Temple and Schur bounds for Cr₃Cu₂ as a strip of 3 edge-sharing triangles

Sites 1, 3 are Cu²⁺ (s = 1/2); sites 2, 4, 5 are Cr³⁺ (s = 3/2). H = Σ J Sᵢ·Sⱼ over 7 bonds (model values, cm⁻¹):
J = 20 on 1–2, 2–3, 2–4, 3–4, 3–5
J = −11 on 1–3
J = 6 on 4–5
Bound E(S), the lowest energy of total spin S, and find the ground state's spin.

Bounds are rounded outwards (lower ones down, upper ones up), and the squared elements w and the terms of Schur's sum are rounded up. Errors and differences come from the printed numbers.

With S(…) summing spins, H is H₀ = 20 S(1,4)·S₂ + 20 S(1,2,4,5)·S₃ plus V = −31 S₁·S₃ + 6 S₄·S₅. If S(1,4), S(1,2,4) and S(1,2,4,5) have spins a, b and c, H₀ has Kambe's levels ε = −10 a(a+1) + 10 b(b+1) − 10 c(c+1) + 10 S(S+1) − 45. Piece by piece,
  −31 S₁·S₃ ≥ −31×(1/2)×(1/2) = −7.75
  6 S₄·S₅ ≥ −6×(3/2)×(3/2 + 1) = −22.5
So V ≥ −7.75 − 22.5 = −30.25.

By Weyl, a sector's nth level is at least its nth ε − 30.25; ρ is this bound for n = 2. Its first Kambe state has ⟨H⟩ = η ≥ E, where each bond of V adds J × projection factors × the dot product of the groups it joins. V's squared elements w to other states follow from 6j symbols, and only nonzero ones are listed. Temple gives E ≥ η − Σw/(ρ − η) if η < ρ. The Schur complement gives E ≥ L if L < ρ and Σ w/(ε − 30.25 − L) ≤ η − L.

S = 1/2, 8 multiplets: (a, b, c) = (2, 1/2, 1) at ε = −110, (2, 3/2, 1) at −80, (1, 1/2, 1) at −70, (2, 3/2, 0) at −60, …
  η = −110 − 31×(−1/8)×(−1) + 6×(3/2)×(−5/4) = −125.125, and ρ = −110.25.
  To (2, 3/2, 1) at −80: w = (−31 − 6×6)²×5/128 < 175.4
  To (1, 1/2, 1) at −70: w = (−31 + 5×6)²×5/192 < 0.02605
  To (2, 3/2, 0) at −60: w = 31²×3/128 < 22.53
  To (1, 3/2, 1) at −40: w = (−31 + 2×6)²×5/384 < 4.701
  To (1, 3/2, 0) at −20: w = 31²×1/128 < 7.508
  Temple: E ≥ −125.125 − 210.16505/14.875 ≥ −139.26.
  Schur: L = −133.4 works, as 175.4/23.15 + 0.02605/33.15 + 22.53/43.15 + 4.701/63.15 + 7.508/83.15 ≤ 7.577 + 0.001 + 0.523 + 0.075 + 0.091 = 8.267 ≤ 8.275.

S = 3/2, 13 multiplets: (a, b, c) = (2, 1/2, 2) at ε = −120, (2, 3/2, 2) at −90, (2, 1/2, 1) at −80, (1, 1/2, 2) at −80, …
  η = −120 − 31×(1/8)×(−3/2) + 6×(3/2)×(3/4) = −107.4375, and ρ = −120.25.
  To (2, 3/2, 2) at −90: w = (−31 − 12×6)²×9/512 < 186.5
  To (2, 1/2, 1) at −80: w = 31²×15/256 < 56.31
  To (1, 1/2, 2) at −80: w = (−31 + 2×6)²×15/256 < 21.16
  To (2, 3/2, 1) at −50: w = 31²×3/512 < 5.631
  To (1, 3/2, 2) at −50: w = (−31 + 4×6)²×3/512 < 0.2872
  To (1, 1/2, 1) at −40: w = 31²×25/256 < 93.85
  To (1, 3/2, 1) at −10: w = 31²×1/512 < 1.877
  Temple fails, as η ≥ ρ.
  Schur: L = −130.73 works, as 186.5/10.48 + 56.31/20.48 + 21.16/20.48 + 5.631/50.48 + 0.2872/50.48 + 93.85/60.48 + 1.877/90.48 ≤ 17.796 + 2.75 + 1.034 + 0.112 + 0.006 + 1.552 + 0.021 = 23.271 ≤ 23.2925.

S = 5/2, 12 multiplets: (a, b, c) = (2, 3/2, 3) at ε = −100, (2, 1/2, 2) at −70, (1, 3/2, 3) at −60, (2, 5/2, 3) at −50, …
  η = −100 − 31×(1/10)×(−2) + 6×(3/5)×(9/4) = −85.7, and ρ = −100.25.
  To (2, 1/2, 2) at −70: w = 31²×7/128 < 52.555
  To (1, 3/2, 3) at −60: w = (−4×31 + 9×6)²×1/300 < 16.334
  To (2, 5/2, 3) at −50: w = (−31 − 18×6)²×7/1200 < 112.71
  To (2, 3/2, 2) at −40: w = 31²×7/400 < 16.818
  To (1, 1/2, 2) at −30: w = 31²×35/384 < 87.592
  To (1, 5/2, 3) at −10: w = (−31 + 6×6)²×1/1200 < 0.020834
  To (1, 3/2, 2) at 0: w = 31²×7/300 < 22.424
  To (2, 5/2, 2) at 10: w = 31²×7/9600 < 0.70073
  To (1, 5/2, 2) at 50: w = 31²×1/9600 < 0.10011
  Temple fails, as η ≥ ρ.
  Schur: L = −105.05 works, as 52.555/4.8 + 16.334/14.8 + 112.71/24.8 + 16.818/34.8 + 87.592/44.8 + 0.020834/64.8 + 22.424/74.8 + 0.70073/84.8 + 0.10011/124.8 ≤ 10.949 + 1.1037 + 4.5448 + 0.4833 + 1.9552 + 0.0004 + 0.2998 + 0.0083 + 0.0009 = 19.3454 ≤ 19.35.

Diagonalization certifies −129.5073 ≤ E(1/2) ≤ −129.5072. Errors from that upper end, relative to η − E ≈ −125.125 + 129.5072 = 4.3822, with Schur and Ritz keeping the lowest Kambe states exactly:
  Weyl: ≥ −140.25 (245%)
  Temple: ≥ −139.26 (223%)
  1 state: ≥ −133.4 (89%), ≤ −125.125 (100%)
  2 states: ≥ −129.63 (2.8%), ≤ −129.25 (5.9%)
  3 states: ≥ −129.62 (2.6%), ≤ −129.28 (5.2%)
  5 states: ≥ −129.530 (0.52%), ≤ −129.434 (1.7%)
  7 states: ≥ −129.5073 (<0.01%), ≤ −129.5072 (<0.01%)
Second-order perturbation theory, −125.125 − 175.4/30 − 0.02605/40 − 22.53/50 − 4.701/70 − 7.508/90 ≈ −131.57, is too low by 47% of η − E.

For other spins Weyl gives E(7/2) ≥ −90.25 from (2, 5/2, 4), E(9/2) ≥ −30.25 from (2, 7/2, 5), E(11/2) ≥ 79.75 from (2, 7/2, 5). That leaves S = 1/2 and 3/2 open. With every sector diagonalized, E(1/2) ≤ −129.5072 and any other spin has E ≥ −118.077, so 1/2 is lowest, by at least 11.4302 cm⁻¹.